Ground-state bootstrap of three coupled Kerr oscillators with two-photon driving

Bosonic modes a, b and c have, with no cut-off on the number of quanta,
  H = a†²a² − a†a + (a†² + a²) + b†²b² − b†b + (b†² + b²) + c†²c² − c†c + (c†² + c²) + 2a†b†ab + 2b†c†bc.
Bound its lowest eigenvalue E₀ on both sides.

Bounds, including derived ones, are rounded outwards (lower ones down, upper ones up). Widths and growth factors come from the printed numbers.

Means are taken in a ground state, averaged over c → −c, b → −b, a → −a, (a, c) → (c, a) and complex conjugation, so they are real. The equations of motion are
  [a, H] = 2a†a² + 2b†ab + 2a† − a
  [b, H] = 2a†ab + 2b†b² + 2c†bc + 2b† − b
  [c, H] = 2b†bc + 2c†c² + 2c† − c
Stationarity, ⟨[O, H]⟩ = 0, gives
  O = a²: 4⟨a†a³⟩ + 4⟨b†a²b⟩ + 4⟨a†a⟩ + 2 = 0
  O = b²: 4⟨a†ab²⟩ + 4⟨b†b³⟩ + 4⟨c†b²c⟩ + 4⟨b†b⟩ + 2 = 0
  O = c²: 4⟨b†bc²⟩ + 4⟨c†c³⟩ + 4⟨c†c⟩ + 2 = 0
No operator lowers the ground energy, so ⟨O†[H, O]⟩ ≥ 0:
  O = a: −2⟨a†²a²⟩ − 2⟨a†b†ab⟩ − 2⟨a²⟩ + ⟨a†a⟩ ≥ 0
  O = a†: 2⟨a†²a²⟩ + 2⟨a†b†ab⟩ + 2⟨a²⟩ + 3⟨a†a⟩ + 2⟨b†b⟩ − 1 ≥ 0
  O = b: −2⟨a†b†ab⟩ − 2⟨b†²b²⟩ − 2⟨b†c†bc⟩ − 2⟨b²⟩ + ⟨b†b⟩ ≥ 0
  O = b†: 2⟨a†b†ab⟩ + 2⟨b†²b²⟩ + 2⟨b†c†bc⟩ + 2⟨a†a⟩ + 2⟨b²⟩ + 3⟨b†b⟩ + 2⟨c†c⟩ − 1 ≥ 0
  O = a†a: −4⟨a²⟩ ≥ 0
  O = a†b: −2⟨a†b†c†abc⟩ + 2⟨b†a²b⟩ − 2⟨a†ab²⟩ − 2⟨b†c†bc⟩ − 2⟨b²⟩ ≥ 0

For a short certificate, H equals −5.6 + 1.29(b†c†)(bc) + Σ v†Gv, where the positive pivots of G's Gaussian elimination show that it is a sum of squares:
  v = (c², b², a², c†c, b†b, a†a, c†², 1), G = [0.4947, 0, 0, −0.128, −0.097, 0, 0, 0.913; 0, 0.709, 0, 0, 0, −0.413, 0, 1; 0, 0, 0.703, 0, 0, 0, 0, 1; −0.128, 0, 0, 0.467, 0.355, 0, 0.128, −0.8101; −0.097, 0, 0, 0.355, 0.291, 0.0135, 0.097, −0.6455; 0, −0.413, 0, 0, 0.0135, 0.297, 0, −0.695; 0, 0, 0, 0.128, 0.097, 0, 0.0383, −0.169; 0.913, 1, 1, −0.8101, −0.6455, −0.695, −0.169, 5.5234], pivots ≈ 0.49, 0.71, 0.70, 0.43, 0.021, 0.048, 5.3×10⁻⁴, 0.022
    v†Gv = a†²a² − 0.413(a†b†²a + a†ab²) + 0.027a†b†ab + b†²b² + 0.71b†c†bc + c†²c² + (a†² + a²) − 1.093a†a + (b†² + b²) − b†b + (c†² + c²) − c†c + 5.6
  v = (ab, b†a), G = [1.88, 0.413; 0.413, 0.093], pivots ≈ 1.9, 0.0023
    v†Gv = 0.413(a†b†²a + a†ab²) + 1.973a†b†ab + 0.093a†a
So E₀ ≥ −5.6.

By themselves, squares O†O with O above degree 2 add nothing, since their leading terms can't cancel. They count in the rows that impose both ⟨O†O⟩ ≥ 0 and ⟨O†[H, O]⟩ ≥ 0. The table has the least and greatest ⟨H⟩ that the constraints allow, for all O up to a degree, from exactly checked semidefinite duals. The width between them is relative to 0.541, the best upper bound's gain over the best coherent state, whose energy is about −4.5.

constraints | free moments | lower | upper | width | seconds
squares only | 19 | −5.195 | none | — | 0.06
both, degree 2 | 28 | −5.195 | −2.502 | 5.0 | 0.1
both, degree 3 | 83 | −5.119 | −4.043 | 2.0 | 0.9
both, degree 4 | 196 | −5.0412866 | −4.890 | 0.28 | 13

A trial state with 18 oscillator states a mode gives E₀ ≤ −5.0412772. With constraints left out at degree 3, each bound's distance from the opposite end of the best interval, [−5.0412866, −5.0412772], grows by the factor in brackets:

restriction | lower | upper
O above degree 2 only annihilates | −5.158 (×1.5) | −2.979 (×2.1)
O above degree 2 has at most one creation operator | −5.154 (×1.5) | −3.204 (×1.8)
no O above degree 2 mixes modes | −5.195 (×2.0) | −2.703 (×2.3)
⟨O†[H, O]⟩ ≥ 0 only to degree 2, stationarity kept | −5.120 (×1.0) | −3.345 (×1.7)
⟨O†O⟩ only to degree 2 | −5.194 (×2.0) | −3.316 (×1.7)

With ⟨H⟩ at most the trial state's energy, the constraints bound other means, beside uncertified values.

mean of | certified at degree 3 | an optimum with squares only
a†a | [1.49, 1.67] | 1.70
b†b | [0.030, 0.129] | 0.029
a†²a² | [1.67, 1.98] | 1.95
a†² + a² | [−2.76, −2.54] | −2.76
a†b†ab | [0.039, 0.056] | 0.042

The best coherent state, rounded to a = 1.2i, b = 0 and c = 1.2i, gives E₀ ≤ −4.492. The ratio ⟨a†²a²⟩/⟨a†a⟩² is in [0.59, 0.90], so the number distribution is narrower than Poisson's.